Ground-state bootstrap of coupled anharmonic modes

On the whole of ℝ³, with ħ = 1, H = ½(p_x² + p_y² + p_z²) + V and
  V = 2x² + 0.25x⁴ + 0.5y² + z² + 0.25z⁴ + x²z − 0.5xyz + 0.5y²z² + 0.25yz.
Bound the ground energy E₀ on both sides.

Bounds, including derived ones, are rounded outwards (lower ones down, upper ones up). Widths, growth factors and percentages come from the printed numbers, and keep two significant digits.

The partial derivatives of V are
  V_x = x³ + 2xz − 0.5yz + 4x
  V_y = yz² − 0.5xz + y + 0.25z
  V_z = y²z + z³ + x² − 0.5xy + 0.25y + 2z
Stationarity, ⟨[H, O]⟩ = 0, gives
  O = xp_x: ⟨p_x²⟩ = ⟨x⁴⟩ + 2⟨x²z⟩ − 0.5⟨xyz⟩ + 4⟨x²⟩
  O = yp_y: ⟨p_y²⟩ = ⟨y²z²⟩ − 0.5⟨xyz⟩ + ⟨y²⟩ + 0.25⟨yz⟩
  O = zp_z: ⟨p_z²⟩ = ⟨y²z²⟩ + ⟨z⁴⟩ + ⟨x²z⟩ − 0.5⟨xyz⟩ + 0.25⟨yz⟩ + 2⟨z²⟩
  O = p_x: ⟨x³⟩ + 2⟨xz⟩ − 0.5⟨yz⟩ + 4⟨x⟩ = 0
  O = p_y: ⟨yz²⟩ − 0.5⟨xz⟩ + ⟨y⟩ + 0.25⟨z⟩ = 0
So E₀ = ⟨ε⟩, with ε = 0.75x⁴ + 1.5y²z² + 0.75z⁴ + 2.5x²z − 1.25xyz + 4x² + y² + 0.5yz + 2z².

Every state has ⟨O†O⟩ ≥ 0, and the ground state also has ⟨O†[H, O]⟩ ≥ 0, as O cannot lower its energy. For O = ∂_x + W, with a polynomial W, these are ⟨P⟩ ≥ 0 and ⟨N⟩ ≥ 0, where
  P = xV_x + W² − W_x, N = ½V_xx − 2WV_x + 0.5|∇W|², and likewise in the other variables.

From below:
  O = ∂_x + 2x − 0.01y + 0.02xz − 0.25yz: P₁ = x⁴ + 0.0004x²z² − 0.01xyz² + 0.0625y²z² + 2.08x²z − 1.5004xyz + 0.005y²z + 8x² − 0.04xy + 0.0001y² − 0.02z − 2
  O = ∂_y + 0.01 + 0.01x + 0.99y + 0.09z − 0.06x² − 0.07yz: P₂ = 0.0036x⁴ + 0.0084x²yz + 1.0049y²z² − 0.0012x³ − 0.1188x²y − 0.0108x²z − 0.5014xyz − 0.1386y²z − 0.0126yz² − 0.0011x² + 0.0198xy + 0.0018xz + 1.9801y² + 0.4268yz + 0.0081z² + 0.0002x + 0.0198y + 0.0718z − 0.9899
  O = ∂_z − 0.03 + 0.09y + 1.5z + 0.63x² + 0.01yz − 0.05z²: P₃ = 0.3969x⁴ + 0.0126x²yz − 0.063x²z² + 1.0001y²z² − 0.001yz³ + 1.0025z⁴ + 0.1134x²y + 2.89x²z − 0.5xyz + 0.0018y²z + 0.021yz² − 0.15z³ − 0.0378x² + 0.0081y² + 0.5194yz + 4.253z² − 0.0154y + 0.01z − 1.4991
  ε − 0.5P₁ − 0.5P₂ − 0.5P₃ = 0.04975x⁴ − 0.0105x²yz + 0.0313x²z² + 0.005xyz² + 0.46625y²z² + 0.0005yz³ + 0.24875z⁴ + 0.0006x³ + 0.0027x²y + 0.0204x²z + 0.0009xyz + 0.0659y²z − 0.0042yz² + 0.075z³ + 0.01945x² + 0.0101xy − 0.0009xz + 0.00585y² + 0.0269yz − 0.13055z² − 0.0001x − 0.0022y − 0.0309z + 2.2445
This equals 2.216 + vᵀGv, where the positive pivots of G's Gaussian elimination show that it is a sum of squares:
  v = (z², yz, xz, x², z, y, x, 1), G = [0.24875, 0.00025, 0, −0.01, 0.0375, 0.005, 0, −0.073; 0.00025, 0.46625, 0.0025, −0.00525, −0.0071, 0.03295, 0.001, 0.012; 0, 0.0025, 0.0513, 0, 0, −0.00055, 0.001, 0; −0.01, −0.00525, 0, 0.04975, 0.0092, 0.00135, 0.0003, −0.002; 0.0375, −0.0071, 0, 0.0092, 0.01545, 0.00145, −0.00045, −0.01545; 0.005, 0.03295, −0.00055, 0.00135, 0.00145, 0.00585, 0.00505, −0.0011; 0, 0.001, 0.001, 0.0003, −0.00045, 0.00505, 0.02345, −0.00005; −0.073, 0.012, 0, −0.002, −0.01545, −0.0011, −0.00005, 0.0285], pivots ≈ 0.25, 0.47, 0.051, 0.049, 0.0074, 0.0033, 0.016, 0.0049
Hence E₀ ≥ 2.216.

From above:
  O = ∂_x + 2.2x: N₄ = −4.4x⁴ − 8.8x²z + 2.2xyz − 16.1x² + z + 4.42
  O = ∂_y + 1.2y: N₅ = −2.4y²z² + 1.2xyz − 2.4y² − 0.6yz + 0.5z² + 1.22
  O = ∂_z + 2.1z: N₆ = −4.2y²z² − 4.2z⁴ − 4.2x²z + 2.1xyz + 0.5y² − 1.05yz − 6.9z² + 3.205
  −ε − 0.26N₄ − 0.48N₅ − 0.29N₆ − 0.01V_x − 0.02V_y + 0.06V_z = 0.394x⁴ + 0.87y²z² + 0.468z⁴ − 0.01x³ + 1.006x²z − 0.507xyz + 0.06y²z − 0.02yz² + 0.06z³ + 0.246x² − 0.03xy − 0.01xz + 0.007y² + 0.0975yz − 0.239z² − 0.04x − 0.005y − 0.145z − 2.66425
This equals −2.82 + vᵀGv:
  v = (z², yz, xz, x², z, y, x, 1), G = [0.468, 0, 0, −0.18, 0.03, 0.0068, 0.006, −0.189; 0, 0.87, 0, 0, −0.0168, 0.03, −0.244, 0.047; 0, 0, 0.36, 0, −0.006, −0.0095, 0.321, −0.0046; −0.18, 0, 0, 0.394, 0.182, 0, −0.005, −0.057; 0.03, −0.0168, −0.006, 0.182, 0.139, 0.00175, −0.0004, −0.0725; 0.0068, 0.03, −0.0095, 0, 0.00175, 0.007, −0.015, −0.0025; 0.006, −0.244, 0.321, −0.005, −0.0004, −0.015, 0.36, −0.02; −0.189, 0.047, −0.0046, −0.057, −0.0725, −0.0025, −0.02, 0.15575], pivots ≈ 0.47, 0.87, 0.36, 0.32, 0.021, 0.0056, 0.0046, 0.0090
Hence E₀ ≤ 2.82.

Give weight 1 to x, y and z and weight 2 to each momentum. Both conditions, for all O up to a total weight, and stationarity, for products of two such O, form a semidefinite program in the moments. Its least and greatest ⟨H⟩ bound E₀, and its duals are checked exactly. The width between the bounds is relative to the zero-point energy, E₀ − min V ≈ 2.37.

constraints | free moments | lower | upper | width | seconds
⟨V⟩ with position moments only | 34 | −0.0001 | none | — | 0.1
weight 2, without ⟨O†[H, O]⟩ ≥ 0 | 28 | 2.23 | none | — | 0.2
weight 2 (13 operators) | 45 | 2.23 | 2.67 | 0.19 | 0.3
weight 3 (32 operators) | 131 | 2.37245 | 2.3789 | 0.0027 | 4
weight 4 (71 operators) | 260 | 2.3730481 | 2.373076 | 1.2×10⁻⁵ | 86

Trial states give E₀ ≤ 2.384 (Hartree product) and E₀ ≤ 2.3730497 (24 oscillator states a variable). The bootstrap's upper bound passes the first at weight 3.

With constraints left out at weight 3, each bound's distance from the opposite end of the best interval, [2.3730481, 2.3730497], grows by the factor in brackets:

restriction | lower | upper
momenta appear in no product | 2.3701 (×4.9) | 2.56 (×32)
⟨O†[H, O]⟩ ≥ 0 only to weight 2, stationarity kept | 2.23 (×240) | 2.67 (×51)
⟨O†O⟩ only to weight 2 | 2.24 (×220) | 2.59 (×37)
no O of weight 3 acts on x | 2.347 (×43) | 2.424 (×8.7)
no O of weight 3 acts on z | 2.26 (×190) | 2.58 (×35)

The same constraints bound other means. The further columns are uncertified.

mean of | certified at weight 3 | a loose optimum at weight 2, without ⟨O†[H, O]⟩ ≥ 0 | Hartree product state
x | [−0.00286, −0.00202] | −0.0036 | −0.00012
y | [0.0113, 0.0156] | 0.011 | 0.014
z | [−0.0773, −0.0738] | −0.072 | −0.074
x² | [0.2376, 0.2387] | 0.25 | 0.23
y² | [0.4454, 0.4501] | 0.50 | 0.44
z² | [0.2847, 0.2885] | 0.33 | 0.28
xy | [−0.0049, −0.0036] | −0.0031 | 0 within 10⁻⁴
yz | [−0.0216, −0.0179] | −0.030 | −0.0011
xz | [0.0002, 0.0015] | 0.0010 | 0 within 10⁻⁴

The covariance of x and y is in [−0.0049, −0.0035], so they are anticorrelated. The variance of z is at least 0.278, so the dipole sum rule makes its polarizability at least 4 × 0.278² ≥ 0.309. A Gaussian with variances 0.23, 0.44 and 0.28, centred at (0, 0.01, −0.07), gives E₀ ≤ 2.3860, above the best upper bound by 0.55% of the zero-point energy.